The best order of 8 unequal ions on a ring

8 classical particles move on a circle of radius 1: 4 of kind A (charge q = 1), 3 of kind B (charge q = 4) and 1 of kind C (charge q = 9). A pair at chord distance r adds qq′/r. Find the order in the ground state, and enclose its energy E₀.

Bounds, including the cost of other orders, are rounded outwards (lower ones down, upper ones up), and the closest rival's energy down and its slack up. Percentages come from the printed bounds.

Clusters first. Each pair is best off diametrically opposite, which gives AA 6 × 0.5, AB 12 × 2, AC 4 × 4.5, BB 3 × 8, BC 3 × 18. So E₀ ≥ 123. The sum of a triple's three such pair energies has the minimum (certified as below) AAA 1.732 (×4), AAB 5.032 (×18), AAC 10.305 (×6), ABB 13.321 (×12), ABC 26.573 (×12), BBB 27.713 (×1), BBC 50.162 (×3). Each pair lies in 6 triples, and dividing the total by 6 gives E₀ ≥ 136.04. The 70 clusters of 4, divided by 15, give 146.63. The 56 clusters of 5, divided by 20, give 155.85.

In a fixed cyclic order a pair's angle θ stays between 0 and 2π, and with r = 2 sin(θ/2) its energy has a second derivative of at least (1/8)qq′. Under shifts δ with Σqδ = 0, the pairs' Taylor terms ½ × (1/8)qq′(δ − δ′)² add up to (25/16)Σqδ², as Σq = 25. So trial angles with net torques G (per radian) bound their whole order by E ≥ E_trial − Σ (4/25)G²/q. Take ABABABAC at 0, 41.8, 81.6, 121.1, 160.6, 200.3, 242.2, 301.1 degrees. For each later particle, a row gives the distance, the pair energy and the torque on that particle, each calculated from the angles.
A₁ | 0.713, 5.606355, 7.341 | 1.307, 0.765204, 0.443 | 1.742, 2.296778, 0.648 | 1.971, 0.507252, 0.043 | 1.969, 2.031798, −0.182 | 1.713, 0.58393, −0.176 | 0.983, 9.152595, −8.105
B₂ | 0.681, 5.875794, 8.116 | 1.276, 12.537296, 7.564 | 1.721, 2.323577, 0.687 | 1.965, 8.142905, 0.773 | 1.968, 2.032116, −0.183 | 1.54, 23.377938, −9.687
A₃ | 0.676, 5.918618, 8.242 | 1.272, 0.786067, 0.477 | 1.721, 2.324777, 0.689 | 1.971, 0.507252, 0.043 | 1.882, 4.781252, −0.858
B₄ | 0.676, 5.918618, 8.242 | 1.275, 12.550516, 7.585 | 1.742, 2.296778, 0.648 | 2, 18, 0
A₅ | 0.679, 5.889995, 8.158 | 1.307, 0.765204, 0.443 | 1.882, 4.781252, 0.858
B₆ | 0.715, 5.593575, 7.305 | 1.541, 23.361052, 9.663
A₇ | 0.983, 9.152595, 8.105
particle | G | slack
A₁ | −0.012 | 2.3×10⁻⁵
B₂ | 0.071 | 0.00020
A₃ | −0.034 | 0.00018
B₄ | −0.021 | 1.8×10⁻⁵
A₅ | −0.01 | 1.6×10⁻⁵
B₆ | 0.055 | 0.00012
A₇ | −0.025 | 0.00010
C₈ | −0.024 | 1.0×10⁻⁵
The rows' pair energies sum to 20.943912 + 54.289626 + 14.317966 + 38.765912 + 11.436451 + 28.954627 + 9.152595. The minimum for ABABABAC is therefore in [177.86042, 177.86109].

trial for ABABABAC | lower | upper | gap/E₀
equal spacing | 156 | 181 | 14%
equilibrium rounded to 5° | 177.40 | 177.90 | 0.28%
equilibrium rounded to 1° | 177.778 | 177.867 | 0.050%
equilibrium rounded to 0.1° | 177.86042 | 177.86109 | 0.00038%
Measured from the final upper bound, the cluster bounds leave 31%, 24%, 18% and 12%.

The closest rival, AABBABAC, taken at 0, 24.5, 63.9, 122.8, 162.6, 202.4, 244.3, 303.1, has the torques −0.012, −0.015, 0.038, −0.061, −0.027, 0.061, −0.031, 0.048, so it can't go below its energy less its slack, 177.9301 − 0.0008 = 177.9293. Certifying all 19 orders (up to rotation and reflection) at their equilibria, in interval arithmetic, took 0.06 s. The table has the lowest 14 and the highest two.
rank | order | spacings, each to the nearest degree | E, at least
1 | ABABABAC | 42, 40, 40, 40, 40, 42, 59, 59 | 177.86102
2 | AABBABAC | 24, 39, 59, 40, 40, 42, 59, 57 | 177.9300
3 | AABABBAC | 24, 39, 40, 40, 59, 42, 59, 57 | 177.9525
4 | AABBBAAC | 24, 39, 59, 59, 39, 24, 57, 57 | 178.016
5 | AABACABB | 23, 38, 42, 59, 59, 42, 59, 38 | 178.116
6 | AAABBBAC | 23, 23, 38, 59, 60, 42, 59, 56 | 178.206
7 | AABABABC | 24, 39, 39, 39, 40, 40, 81, 57 | 178.242
8 | AABABACB | 23, 38, 39, 40, 42, 59, 81, 39 | 178.396
9 | AABABCAB | 23, 38, 40, 40, 81, 59, 42, 38 | 178.418
10 | AABBAABC | 24, 39, 59, 38, 23, 39, 81, 57 | 178.452
11 | AAABBABC | 23, 23, 38, 59, 40, 40, 81, 56 | 178.479
12 | AABAABBC | 24, 39, 38, 23, 38, 60, 82, 57 | 178.545
13 | AAABABBC | 23, 23, 38, 39, 40, 60, 82, 56 | 178.550
14 | AAABBACB | 22, 22, 37, 59, 42, 59, 80, 38 | 178.743
18 | AAABABCB | 22, 22, 37, 39, 40, 81, 80, 38 | 179.05
19 | AAAABBCB | 22, 21, 22, 37, 59, 82, 80, 38 | 179.49
The first equilibrium's energy is at most 177.86103. So 177.86102 ≤ E₀ ≤ 177.86103, and the ground state is ABABABAC. Any inequivalent order costs at least 0.068 more, about 0.038% of E₀.